# Onsager's bound, improved by the squares of the random-phase approximation: 4 electrons in 4 orbitals of fulminic acid with its C–N bond stretched to 1.85 Å

Fulminic acid (CHNO, SMILES C#[N+][O-]), with its C–N bond stretched from 1.15 to 1.85 Å. It lies along z. Bond lengths in Å: N–O 1.18. We keep 4 electrons in 4 localized RHF/cc-pVDZ orbitals, and freeze the other 18. Filled in the mean field: 1 = πx(C–N), 2 = πy(C–N). Empty: 3 = πy*(C–N–O), 4 = πx*(C–N–O). The exchange integrals (pq|pq) listed below are rounded up, to keep the repulsion positive.

H = Σ h_pq E_pq + ½ Σ (pq|rs) (E_pq E_rs − δ_qr E_ps), where E_pq = a†_p↑ a_q↑ + a†_p↓ a_q↓. It is defined by these rounded integrals, in units of 10 millihartree, with h_pq = h_qp and (pq|rs) = (qp|rs) = (rs|pq). Any others are zero.
h11 = −156, h22 = −156, h33 = −136, h44 = −136, h14 = −3, h23 = −3
(11|11) = 42, (11|22) = 39, (11|33) = 38, (11|44) = 40, (22|22) = 42, (22|33) = 40, (22|44) = 38, (33|33) = 47, (33|44) = 44, (44|44) = 47
(12|12) = 2, (13|13) = 2, (14|14) = 15, (23|23) = 15, (24|24) = 2, (34|34) = 2
(11|14) = 1, (11|23) = 1, (22|14) = 1, (22|23) = 1, (33|14) = −6, (33|23) = −7, (44|14) = −7, (44|23) = −6
(12|34) = 1, (13|24) = 1, (14|23) = 12

Proved bounds are rounded outwards, the gaps between them come from the printed numbers, and a number after “at most” is rounded up. Means, estimates and other approximate numbers below are rounded one at a time, so a list of them can miss its exact total in the last digit, and one that shows as zero may just be small. The bounds and gains that are used to compare choices come from unrounded coefficients, so a proof with rounded ones can differ from them. Choices that are combined are tuned again together, so their gains do not simply add.

The aim is to bound the lowest energy E of 4 electrons from below, by writing H as nonnegative operators plus a one-electron operator. Write E12 for E_pq with p = 1 and q = 2, n1 = E11, T12 = E12 + E21 and |A|² = A†A.

## The repulsion as a sum of squares

Measure the densities from their mean-field values: δn1 = n1 − 2, δn2 = n2 − 2, δn3 = n3 and δn4 = n4. Let X_pq be δn_p for p = q and T_pq for p < q, and W = ½ Σ (pq|rs) X_pq X_rs, summed over p ≤ q and r ≤ s. Then H − W = Σ h_pq E_pq + J − S. Here J is the mean field's Hartree potential less its Hartree energy, and S = ½ Σ (pr|rq) E_pq is the self-interaction:
J = −324 + 162 n1 + 162 n2 + 156 n3 + 156 n4 + 4 T14 + 4 T23
S = 30.5 n1 + 30.5 n2 + 33 n3 + 33 n4 − 3 T14 − 3 T23

Completing the square in each X in turn (a Cholesky factorization) writes W as a sum of squares of Hermitian operators, whose weights are all positive: δn1 21, δn2 2.9, δn3 4.4, δn4 1.5, T12 1.0, T13 1.0, T14 3.8, T23 2.0, T24 0.75, T34 0.75. Dropping W, as Onsager did, leaves
H ≥ −324 − 24.5 n1 − 24.5 n2 − 13 n3 − 13 n4 + 4 T14 + 4 T23
A one-electron operator is least when the lowest eigenvectors of its matrix are filled with two electrons each. Its eigenvalues, rounded down, are −25.76, −25.76, −11.75 and −11.75, so E ≥ −324 − 2·25.76 − 2·25.76 = −427.04. Here and below, weights and slacks are shown rounded, but the weights' signs and the bounds on the eigenvalues were checked in exact arithmetic.

## A trial state

H is small enough to diagonalize numerically, so we use the ground state and its energy to choose a short trial state, allowing up to seven configurations and 26 determinants in all. For an upper bound, mix these configurations, where |↑02↓⟩ means a†_1↑ a†_3↑ a†_3↓ a†_4↓ acting on the vacuum, and so on:
φ1 = |2200⟩
φ2 = |2020⟩ + |0202⟩
φ3 = |↑↑↓↓⟩ − 2|↑↓↑↓⟩ + |↑↓↓↑⟩ + |↓↑↑↓⟩ − 2|↓↑↓↑⟩ + |↓↓↑↑⟩
φ4 = |↑02↓⟩ − |↓02↑⟩ + |0↑↓2⟩ − |0↓↑2⟩
φ5 = |0022⟩
φ6 = |2↑↓0⟩ − |2↓↑0⟩ + |↑20↓⟩ − |↓20↑⟩
φ7 = |2002⟩ + |0220⟩
The determinant |2200⟩ has the energy −2·156 − 2·156 + 42 + 42 + 4·39 − 2·2 = −388. By the Slater–Condon rules, the lower triangle of ⟨φi|H + 388|φj⟩ is
φ1: 0
φ2: 30, 82
φ3: 72, 132, 672
φ4: 0, −56, −180, 436
φ5: 0, 30, 72, −88, 110
φ6: 0, −32, −84, 152, 0, 216
φ7: 4, 8, −12, 0, 4, 0, 46
Take ψ = 100 φ1 − 24 φ2 − 7 φ3 − 3 φ4 + 8 φ5 − 3 φ6 − 4 φ7. Then ⟨ψ|H + 388|ψ⟩ = −145620 and ⟨ψ|ψ⟩ = 11908, so E ≤ −388 − 145620/11908 ≤ −400.22.

## Where the slack is

Dropping W treats every X as if it could stay at zero. But in |2200⟩ a transition density T_ia, from an orbital i to an emptier orbital a, has ⟨T_ia²⟩ = n_i − n_a, so the loss should be near ½ Σ (n_i − n_a)(ia|ia) = 2 + 15 + 15 + 2 = 34. The bounds are in fact about 26.82 apart, of which ⟨W⟩ in ψ is 18.11, and 8.70 is the one-electron operator's mean in ψ above its minimum. Rounding accounts for the remaining 0.01.

## Squares that nearly vanish on the ground state

The de-excitation E_ia gives zero on the mean-field state, so a square built around it wastes little. With a little T_ia added, w E_ia + c T_ia = (w + c) E_ia + c E_ai has the form of an annihilation operator of the random-phase approximation. For any C = Σ c_pq X_pq and w > 0,
|w E_ia + C|²/w = w E_ai E_ia + ½ (T_ia C + C T_ia) + C²/w + ½ [E_ai − E_ia, C].
The two middle terms come out of W. The commutator is a one-electron operator, by [E_pq, E_rs] = δ_qr E_ps − δ_ps E_rq. The first term has to be paid for by the gap between the two orbitals' levels, which are the coefficients of n_i and n_a in the bound on H above. The operator E_ai E_ia is at most 2, and vanishes if a is empty or i is full, so for any split w = u + v with u, v ≥ 0,
2u (2 − n_i) + 2v n_a − w E_ai E_ia ≥ 0.
Subtracting this from H raises level i by 2u and lowers level a by 2v. For an estimate take C = c T_ia alone. It uses up the term ½ K T_ia² of W, where K = (ia|ia), when c + c²/w = K/2, and its commutator c (n_a − n_i) then gains c for each electron that i has more than a. The levels meet when 2w + 2c reaches their gap Δ, which gives c = KΔ/(2K + 2Δ).

| excitation i → a | K | Δ | c | w | estimated gain |
| --- | --- | --- | --- | --- | --- |
| 1 → 3 | 2 | 11.5 | 0.85 | 4.9 | 1.7 |
| 1 → 4 | 15 | 11.5 | 3.25 | 2.5 | 6.5 |
| 2 → 3 | 15 | 11.5 | 3.25 | 2.5 | 6.5 |
| 2 → 4 | 2 | 11.5 | 0.85 | 4.9 | 1.7 |

Excitations that share an orbital have to share its distance from the Fermi level, so begin with the best set that share none, leaving out any that gains under a tenth as much as the largest. That is 1 → 4 and 2 → 3, for an estimated gain of 13.0. Once T_ia² is used up, W can stay positive only if its other terms with T_ia go too. So each further X_pq enters C with about (ia|pq)/(1 + 2c/w), less whatever any other squares already take of that coupling. Since all the levels have to fit around one Fermi level, we take w and its split into u and v from a numerical optimization of every coefficient, and then tune them to suit this rule for C.

For 1 → 4 take u = 0.6 and v = 0.9:
2.4 − 1.2 n1 + 1.8 n4 − 1.5 E41E14 ≥ 0
|1.5 E14 + C14|²/1.5 ≥ 0, with C14 = 2.36 T14 + 0.2 δn1 + 0.2 δn2 − 0.8 δn3 − 1.3 δn4 + 1.44 T23
½ [E41 − E14, C14] = −2.36 n1 + 2.36 n4 + 0.75 T14

For 2 → 3 take u = 0.6 and v = 0.9:
2.4 − 1.2 n2 + 1.8 n3 − 1.5 E32E23 ≥ 0
|1.5 E23 + C23|²/1.5 ≥ 0, with C23 = 2.36 T23 + 0.2 δn1 + 0.2 δn2 − 1.3 δn3 − 0.8 δn4 + 1.44 T14
½ [E32 − E23, C23] = −2.36 n2 + 2.36 n3 + 0.75 T23

Subtract all these nonnegative operators from H. An exact Cholesky factorization confirms that what remains of W is still a sum of squares. Its terms in the T_ia² are roughly
1.0 T13² + 0.045 T14² + 0.045 T23² + 1.0 T24²
Dropping it leaves
H ≥ −328.8 − 20.94 n1 − 20.94 n2 − 17.16 n3 − 17.16 n4 + 3.25 T14 + 3.25 T23
Its eigenvalues, rounded down, are −22.81, −22.81, −15.3 and −15.3, so E ≥ −328.8 − 2·22.81 − 2·22.81 = −420.04.

The lower bound is at most 19.82 below the upper bound. Evaluating each nonnegative part in ψ shows where that slack lies.

| part | slack |
| --- | --- |
| the bound on E41E14 | 0.21 |
| the square for 1 → 4 | 2.79 |
| the bound on E32E23 | 0.21 |
| the square for 2 → 3 | 2.79 |
| what remains of W | 5.19 |
| the one-electron part | 8.61 |
| rounding of the total and of the rows above | 0.02 |

## What to add next

- A square for another excitation takes its exchange integral out of W, but competes for the same gaps.
- The bound on E_ai E_ia is loose when both electrons have moved from i to a. Squares of pair operators can put that slack to use. A plain square leaves a loss of K − 2c = K²/(K + Δ), which is roughly twice the pair's true correlation energy, so they should win back about half of that.
- Any sum q of the δn is an integer, so q(q + 1) ≥ 0 and q(q − 1) ≥ 0. Subtracting a multiple of the first spends some of W to lower those orbitals' levels, and of the second to raise them, which can leave more room for u and v.
- A leftover term in T_ia lets the one-electron part mix i and a without paying any repulsion. Centring the squares on another density adds that density's potential, which can cancel the term.

With every coefficient optimized numerically, the inequalities used so far would give about −419.52. The table has a selection of candidates. The last column is how much each candidate would add to that, optimized in the same way (computed, not proved).

| candidate | evidence | gain |
| --- | --- | --- |
| a square for 1 → 3 | what remains of W's T13² term is 1.6 in ψ, and level 3 is now 3.8 above level 1 | 0.29 |
| a square for 2 → 4 | what remains of W's T24² term is 1.6 in ψ, and level 4 is now 3.8 above level 2 | 0.29 |
| pair squares for 1 → 4 | ½ K²/(K + Δ) ≈ 4.25 | 1.29 |
| pair squares for 2 → 3 | ½ K²/(K + Δ) ≈ 4.25 | 1.29 |
| a downward shift of levels 1 and 4 | now at −20.9 and −17.2 | 0.00 |
| an upward shift of levels 2 and 3 | now at −20.9 and −17.2 | 0.00 |
| new centres | T14 has the coefficient 3.3, and level 4 is now 3.8 above level 1 | 10.40 |

Go through the best candidates in order of gain, keeping each that still adds enough to those already kept, up to three now and two more in a second and last round. What counts as enough is set afresh in each round, from its best gain and the distance to the upper bound. Take new centres, for a bound of about −409.12.

After that the others would add: a square for 1 → 3, 0.55; a square for 2 → 4, 0.55; pair squares for 1 → 4, 1.03; pair squares for 2 → 3, 1.03; a downward shift of levels 1 and 4, 0.00; an upward shift of levels 2 and 3, 0.00.

Take pair squares for 1 → 4 and pair squares for 2 → 3 as well, for a bound of about −407.09.

## The improved proof

Start again from Onsager's form of H, with new weights and with operators D in place of the C. The weights are found as before, and the D follow the same rule as the C. With that rule and the rounding, the proof can fall short of the optimized bound.

With the pair operator P_p = a_p↓ a_p↑, the bound on E_ai E_ia still holds after subtracting 2u |P_i†|² + 2v |P_a|². Put in their place 2u |P_i† + t P_a†|² + 2v |P_a + t P_i|², which nearly vanish if −t is near the amplitude for moving the pair from i to a. Since 2 (P_a†P_i + P_i†P_a) = T_ia² − 2 E_ai E_ia + n_a − n_i, 2|P_i|² ≤ n_i and 2|P_a†|² ≤ 2 − n_a, that gives
2u (2 − n_i) + 2v n_a + ½ s (T_ia² + n_a − n_i) + u t² (2 − n_a) + v t² n_i − w E_ai E_ia ≥ 0,
where s = 2 (u + v) t and w = u + v + s. We round u t² and v t² up.

For 1 → 4 take u = 1.6, v = 1.7 and s = 2.2, so that t ≈ 0.33:
6.76 − 4.11 n1 + 4.32 n4 + 1.1 T14² − 5.5 E41E14 ≥ 0
|5.5 E14 + D14|²/5.5 ≥ 0, with D14 = 3.16 T14 + 0.3 δn1 + 0.3 δn2 − 1.6 δn3 − 2.5 δn4 + 2.79 T23
½ [E41 − E14, D14] = −3.16 n1 + 3.16 n4 + 1.4 T14

For 2 → 3 take u = 1.6, v = 1.7 and s = 2.2, so that t ≈ 0.33:
6.76 − 4.11 n2 + 4.32 n3 + 1.1 T23² − 5.5 E32E23 ≥ 0
|5.5 E23 + D23|²/5.5 ≥ 0, with D23 = 3.16 T23 + 0.3 δn1 + 0.3 δn2 − 2.5 δn3 − 1.6 δn4 + 2.79 T14
½ [E32 − E23, D23] = −3.16 n2 + 3.16 n3 + 1.4 T23

To recentre, replace each X by X − x in the D and in what remains of W, and each E_ia in its square by E_ia − x_ia/2. These squares stay nonnegative, and the commutators don't change. The x are tuned numerically along with the weights, and x_ia tends to have the opposite sign to the leftover coefficient of T_ia:
−0.24 for δn1, −0.22 for δn2, 0.24 for δn3, 0.26 for δn4, 0.04 for T14, 0.04 for T23
The old squares minus the new ones is linear in the X, and joins the one-electron part. It is Σ (pq|rs) x_pq (X_rs − ½ x_rs) + ½ Σ (w − 2s) x_ia (T_ia − ½ x_ia). That comes to
−4.54988 + 0.94 n1 + 0.96 n2 + 4.28 n3 + 4.3 n4 − 2.618 T14 − 2.598 T23

Subtract all these nonnegative operators from H. An exact Cholesky factorization confirms that what remains of W is still a sum of squares. Its terms in the T_ia² are roughly
1.0 T13² + 0.0091 T14² + 0.0091 T23² + 1.0 T24²
Dropping it leaves
H ≥ −342.06988 − 16.29 n1 − 16.27 n2 − 16.2 n3 − 16.18 n4 − 0.018 T14 + 0.002 T23
Its eigenvalues, rounded down, are −16.3, −16.28, −16.2 and −16.18, so E ≥ −342.06988 − 2·16.3 − 2·16.28 = −407.22988.

The lower bound is at most 7.01 below the upper bound. Evaluating each nonnegative part in ψ shows where that slack lies.

| part | slack |
| --- | --- |
| the bound on E41E14 | 0.19 |
| the square for 1 → 4 | 0.76 |
| the bound on E32E23 | 0.19 |
| the square for 2 → 3 | 0.77 |
| what remains of W | 5.02 |
| the one-electron part | 0.07 |
| rounding of the total and of the rows above | 0.01 |

## Result

So, rounding outwards, −407.23 ≤ E ≤ −400.22 is proved for this Hamiltonian. The window is 7.01 wide (about 70 millihartree), against the 12.22 by which the upper bound lies below the mean-field determinant. Diagonalizing in floating point gives E ≈ −400.26, which isn't part of the proof.

# The same method for 6 electrons in 6 orbitals of formaldehyde beside beryllium dihydride, 2.90 Å apart

Formaldehyde beside beryllium dihydride, stacked in parallel 2.90 Å apart (atoms 1 to 4 are the first one's). Its heavy atoms lie in the xy plane. Bond lengths in Å: C–O 1.19. We keep 6 electrons in 6 localized RHF/def2-SVP orbitals, and freeze the other 16. Filled in the mean field: 1 = sp(O), 2 = π(C–O), 3 = pz(O). Empty: 4 = pz(Be), 5 = π*(C–O), 6 = p(Be). The exchange integrals (pq|pq) listed below are rounded up, to keep the repulsion positive.

H = Σ h_pq E_pq + ½ Σ (pq|rs) (E_pq E_rs − δ_qr E_ps), where E_pq = a†_p↑ a_q↑ + a†_p↓ a_q↓. It is defined by these rounded integrals, in units of 10 millihartree, with h_pq = h_qp and (pq|rs) = (qp|rs) = (rs|pq). Any others are zero.
h11 = −413, h22 = −336, h33 = −375, h44 = −89, h55 = −263, h66 = −101, h15 = 1, h16 = 9, h25 = 75, h26 = −22, h34 = 4, h56 = 14
(11|11) = 88, (11|22) = 57, (11|33) = 71, (11|44) = 16, (11|55) = 49, (11|66) = 19, (22|22) = 58, (22|33) = 58, (22|44) = 17, (22|55) = 53, (22|66) = 20, (33|33) = 76, (33|44) = 17, (33|55) = 50, (33|66) = 19, (44|44) = 37, (44|55) = 17, (44|66) = 33, (55|55) = 57, (55|66) = 20, (66|66) = 37
(12|12) = 6, (13|13) = 10, (15|15) = 6, (16|16) = 1, (23|23) = 3, (25|25) = 16, (26|26) = 1, (34|34) = 1, (35|35) = 2, (46|46) = 2, (56|56) = 1
(11|16) = −3, (11|25) = −20, (11|26) = 5, (11|34) = −1, (11|56) = −3, (22|16) = −1, (22|25) = −9, (22|26) = 4, (22|34) = −1, (22|56) = −1, (33|16) = −2, (33|25) = −16, (33|26) = 5, (33|34) = −1, (33|56) = −2, (44|12) = −1, (44|15) = 1, (44|26) = −2, (55|16) = −1, (55|26) = 4, (55|34) = −1, (66|12) = −1, (66|15) = 1, (66|26) = −2
(12|15) = −5, (12|16) = 1, (15|16) = −1, (16|25) = 1, (23|35) = −2, (25|26) = −1, (25|56) = 2

The aim is to bound the lowest energy E of 6 electrons from below, by writing H as nonnegative operators plus a one-electron operator.

## The repulsion as a sum of squares

Measure the densities from their mean-field values: δn1 = n1 − 2, δn2 = n2 − 2, δn3 = n3 − 2, δn4 = n4, δn5 = n5 and δn6 = n6. Then H − W = Σ h_pq E_pq + J − S.
J = −1188 + 432 n1 + 346 n2 + 410 n3 + 100 n4 + 304 n5 + 116 n6 − 12 T16 − 90 T25 + 28 T26 − 6 T34 − 12 T56
S = 55.5 n1 + 42 n2 + 46 n3 + 20 n4 + 41 n5 + 21 n6 − 1.5 T16 − 8 T25 + 2.5 T26 − 0.5 T34 − T56

Completing the square in each X in turn (a Cholesky factorization) writes W as a sum of squares of Hermitian operators, whose weights are all positive: δn1 44, δn2 11, δn3 5.9, δn4 16, δn5 4.0, δn6 3.5, T12 3.0, T13 5.0, T15 0.92, T16 0.33, T23 1.5, T25 2.1, T26 0.065, T34 0.43, T35 0.33, T46 1.0, T56 0.17. Dropping W, as Onsager did, leaves
H ≥ −1188 − 36.5 n1 − 32 n2 − 11 n3 − 9 n4 − 6 n6 + T15 − 1.5 T16 − 7 T25 + 3.5 T26 − 1.5 T34 + 3 T56
Its eigenvalues, rounded down, are −36.67, −33.98, −11.81, −8.2, −5.97 and 2.11, so E ≥ −1188 − 2·36.67 − 2·33.98 − 2·11.81 = −1352.92.

## A trial state

H is small enough to diagonalize numerically, so we use the ground state and its energy to choose a short trial state, allowing up to seven configurations and 26 determinants in all. For an upper bound, mix these configurations, where |2020↑↓⟩ means a†_1↑ a†_1↓ a†_3↑ a†_3↓ a†_5↑ a†_6↓ acting on the vacuum, and so on:
φ1 = |222000⟩
φ2 = |202020⟩
φ3 = |022020⟩
φ4 = |2020↑↓⟩ − |2020↓↑⟩
φ5 = |22↑↓00⟩ − |22↓↑00⟩
φ6 = |2↑20↓0⟩ − |2↓20↑0⟩
φ7 = |2↑200↓⟩ − |2↓200↑⟩
The determinant |222000⟩ has the energy −2·413 − 2·336 − 2·375 + 88 + 58 + 76 + 4·57 + 4·71 + 4·58 − 2·6 − 2·10 − 2·3 = −1320. By the Slater–Condon rules, the lower triangle of ⟨φi|H + 1320|φj⟩ is
φ1: 0
φ2: 16, 83
φ3: 6, 6, 165
φ4: −2, 10, 0, 188
φ5: −2, 0, 0, 0, 98
φ6: 2, 20, 10, 6, 0, 106
φ7: 2, 4, 0, 20, 0, 6, 104
Take ψ = 100 φ1 − 19 φ2 − 3 φ3 + 2 φ4 + 2 φ5 + 2 φ6 − 2 φ7. Then ⟨ψ|H + 1320|ψ⟩ = −34140 and ⟨ψ|ψ⟩ = 10402, so E ≤ −1320 − 34140/10402 ≤ −1323.28.

## Where the slack is

Dropping W treats every X as if it could stay at zero. But in |222000⟩ a transition density T_ia, from an orbital i to an emptier orbital a, has ⟨T_ia²⟩ = n_i − n_a, so the loss should be near ½ Σ (n_i − n_a)(ia|ia) = 6 + 1 + 16 + 1 + 1 + 2 = 27. The bounds are in fact about 29.64 apart, of which ⟨W⟩ in ψ is 22.20, and 7.44 is the one-electron operator's mean in ψ above its minimum.

## Squares that nearly vanish on the ground state

| excitation i → a | K | Δ | c | w | estimated gain |
| --- | --- | --- | --- | --- | --- |
| 1 → 5 | 6 | 36.5 | 2.6 | 15.7 | 5.2 |
| 1 → 6 | 1 | 30.5 | 0.5 | 14.8 | 1.0 |
| 2 → 5 | 16 | 32 | 5.33 | 10.7 | 10.7 |
| 2 → 6 | 1 | 26 | 0.5 | 12.5 | 1.0 |
| 3 → 4 | 1 | 2 | 0.33 | 0.7 | 0.7 |
| 3 → 5 | 2 | 11 | 0.85 | 4.7 | 1.7 |

Excitations that share an orbital have to share its distance from the Fermi level, so begin with the best set that share none, leaving out any that gains under a tenth as much as the largest. That is 2 → 5 alone, for an estimated gain of 10.7. Once T_ia² is used up, W can stay positive only if its other terms with T_ia go too. So each further X_pq enters C with about (ia|pq)/(1 + 2c/w), less whatever any other squares already take of that coupling.

For 2 → 5 take u = 0.2 and v = 4.5:
0.8 − 0.4 n2 + 9 n5 − 4.7 E52E25 ≥ 0
|4.7 E25 + C25|²/4.7 ≥ 0, with C25 = 4.14 T25 − 7.2 δn1 − 3.2 δn2 − 5.7 δn3 + 0.4 T16 − 0.4 T26 + 0.7 T56
½ [E52 − E25, C25] = −4.14 n2 + 4.14 n5 − 1.6 T25 − 0.35 T26 − 0.2 T56

Subtract all these nonnegative operators from H. An exact Cholesky factorization confirms that what remains of W is still a sum of squares. Its terms in the T_ia² are roughly
3.0 T15² + 0.47 T16² + 0.21 T25² + 0.47 T26² + 0.50 T34² + 1.0 T35²
Dropping it leaves
H ≥ −1188.8 − 36.5 n1 − 27.46 n2 − 11 n3 − 9 n4 − 13.14 n5 − 6 n6 + T15 − 1.5 T16 − 5.4 T25 + 3.85 T26 − 1.5 T34 + 3.2 T56
Its eigenvalues, rounded down, are −36.67, −30.12, −11.81, −11.74, −8.2 and −4.59, so E ≥ −1188.8 − 2·36.67 − 2·30.12 − 2·11.81 = −1346.

The lower bound is at most 22.72 below the upper bound.

| part | slack |
| --- | --- |
| the bound on E52E25 | 0.35 |
| the square for 2 → 5 | 2.96 |
| what remains of W | 11.83 |
| the one-electron part | 7.59 |
| rounding of the total and of the rows above | −0.01 |

## What to add next

With every coefficient optimized numerically, the inequalities used so far would give about −1345.65. The table has a selection of candidates. The last column is how much each candidate would add to that, optimized in the same way (computed, not proved).

| candidate | evidence | gain |
| --- | --- | --- |
| a square for 1 → 5 | what remains of W's T15² term is 5.4 in ψ, and level 5 is now 23.4 above level 1 | 5.54 |
| a square for 1 → 6 | what remains of W's T16² term is 0.9 in ψ, and level 6 is now 30.5 above level 1 | 1.18 |
| a square for 2 → 6 | what remains of W's T26² term is 0.9 in ψ, and level 6 is now 21.5 above level 2 | 1.97 |
| a square for 3 → 4 | what remains of W's T34² term is 1.0 in ψ, and level 4 is now 2.0 above level 3 | 2.01 |
| a square for 3 → 5 | what remains of W's T35² term is 1.9 in ψ, and level 5 is now 2.1 below level 3 | 0.75 |
| pair squares for 2 → 5 | ½ K²/(K + Δ) ≈ 2.67 | 1.95 |
| an upward shift of levels 2 and 5 | now at −27.5 and −13.1 | 0.00 |
| a downward shift of level 3 | now at −11.0 | 1.03 |
| new centres | T25 has the coefficient −5.4, and level 5 is now 14.3 above level 2 | 7.09 |

Take new centres, a square for 1 → 5 and a square for 3 → 4, for a bound of about −1332.77.

After that the others would add: a square for 1 → 6, 0.94; a square for 2 → 6, 1.76; a square for 3 → 5, 1.11; pair squares for 2 → 5, 1.50; an upward shift of levels 2 and 5, 0.00; a downward shift of level 3, 0.13.

Take a square for 2 → 6 and pair squares for 2 → 5 as well, for a bound of about −1329.48.

## The improved proof

Start again from Onsager's form of H, with new weights and with operators D in place of the C.

For 2 → 5 take u = 6.3, v = 1.8 and s = 4.2, so that t ≈ 0.26:
26.06 − 14.57 n2 + 5.27 n5 + 2.1 T25² − 12.3 E52E25 ≥ 0
|12.3 E25 + D25|²/12.3 ≥ 0, with D25 = 4.35 T25 − 11.6 δn1 − 5.1 δn2 − 9.2 δn3 − 0.1 δn4 + 0.1 δn5 − 0.1 δn6 + 0.6 T16 − 0.5 T26 + 1.2 T56
½ [E52 − E25, D25] = −4.35 n2 + 4.35 n5 − 2.6 T25 − 0.6 T26 − 0.25 T56

For 1 → 5 take u = 11.4 and v = 0:
45.6 − 22.8 n1 − 11.4 E51E15 ≥ 0
|11.4 E15 + D15|²/11.4 ≥ 0, with D15 = 2.46 T15 + 0.7 δn4 + 0.7 δn6 − 3.5 T12 − 0.7 T16
½ [E51 − E15, D15] = −2.46 n1 + 2.46 n5 − 1.75 T25 − 0.35 T56

For 3 → 4 take u = 0 and v = 5.2:
10.4 n4 − 5.2 E43E34 ≥ 0
|5.2 E34 + D34|²/5.2 ≥ 0, with D34 = 0.45 T34 − 0.8 δn1 − 0.8 δn2 − 0.8 δn3 − 0.8 δn5
½ [E43 − E34, D34] = −0.45 n3 + 0.45 n4 − 0.4 T34

For 2 → 6 take u = 0 and v = 2.6:
5.2 n6 − 2.6 E62E26 ≥ 0
|2.6 E26 + D26|²/2.6 ≥ 0, with D26 = 0.41 T26 + 3.1 δn1 + 2.7 δn2 + 3.2 δn3 − 1.5 δn4 + 3 δn5 − 1.5 δn6 − 0.11 T25 + 0.1 T56
½ [E62 − E26, D26] = −0.41 n2 + 0.41 n6 − 0.05 T25 + 2.1 T26 − 0.055 T56

To recentre, replace each X by X − x in the D and in what remains of W, and each E_ia in its square by E_ia − x_ia/2. The x are tuned numerically along with the weights, and x_ia tends to have the opposite sign to the leftover coefficient of T_ia:
−0.04 for δn1, −0.12 for δn2, −0.04 for δn3, 0.02 for δn4, 0.08 for δn5, 0.06 for δn6, −0.08 for T15, 0.38 for T16, −0.22 for T26, 0.24 for T34, −0.14 for T56
The old squares minus the new ones is linear in the X, and joins the one-electron part. It is Σ (pq|rs) x_pq (X_rs − ½ x_rs) + ½ Σ (w − 2s) x_ia (T_ia − ½ x_ia). That comes to
51.35802 − 9.88 n1 − 7.14 n2 − 9.18 n3 + 1.08 n4 − 5.72 n5 + 0.92 n6 + 0.7 T12 − 1.236 T15 + 0.7 T16 + 2.84 T25 − 1.226 T26 + 0.984 T34 + 0.18 T56

Subtract all these nonnegative operators from H. An exact Cholesky factorization confirms that what remains of W is still a sum of squares. Its terms in the T_ia² are roughly
0.0092 T15² + 0.43 T16² + 0.0069 T25² + 0.0050 T26² + 0.011 T34² + 1.0 T35²
Dropping it leaves
H ≥ −1208.30198 − 21.12 n1 − 19.81 n2 − 19.73 n3 − 18.77 n4 − 17.8 n5 − 10.69 n6 + 0.7 T12 − 0.236 T15 − 0.8 T16 + 0.24 T25 + 0.774 T26 − 0.116 T34 + 3.835 T56
Its eigenvalues, rounded down, are −21.53, −19.75, −19.55, −19.45, −18.76 and −8.91, so E ≥ −1208.30198 − 2·21.53 − 2·19.75 − 2·19.55 = −1329.96198.

The lower bound is at most 6.69 below the upper bound.

| part | slack |
| --- | --- |
| the bound on E52E25 | 0.14 |
| the square for 2 → 5 | 0.57 |
| the bound on E51E15 | 0.02 |
| the square for 1 → 5 | 1.01 |
| the bound on E43E34 | 0.00 |
| the square for 3 → 4 | 0.15 |
| the bound on E62E26 | 0.00 |
| the square for 2 → 6 | 0.40 |
| what remains of W | 4.00 |
| the one-electron part | 0.39 |
| rounding of the total and of the rows above | 0.01 |

## Result

So, rounding outwards, −1329.97 ≤ E ≤ −1323.28 is proved for this Hamiltonian. The window is 6.69 wide (about 67 millihartree), against the 3.28 by which the upper bound lies below the mean-field determinant. Diagonalizing in floating point gives E ≈ −1323.39, which isn't part of the proof.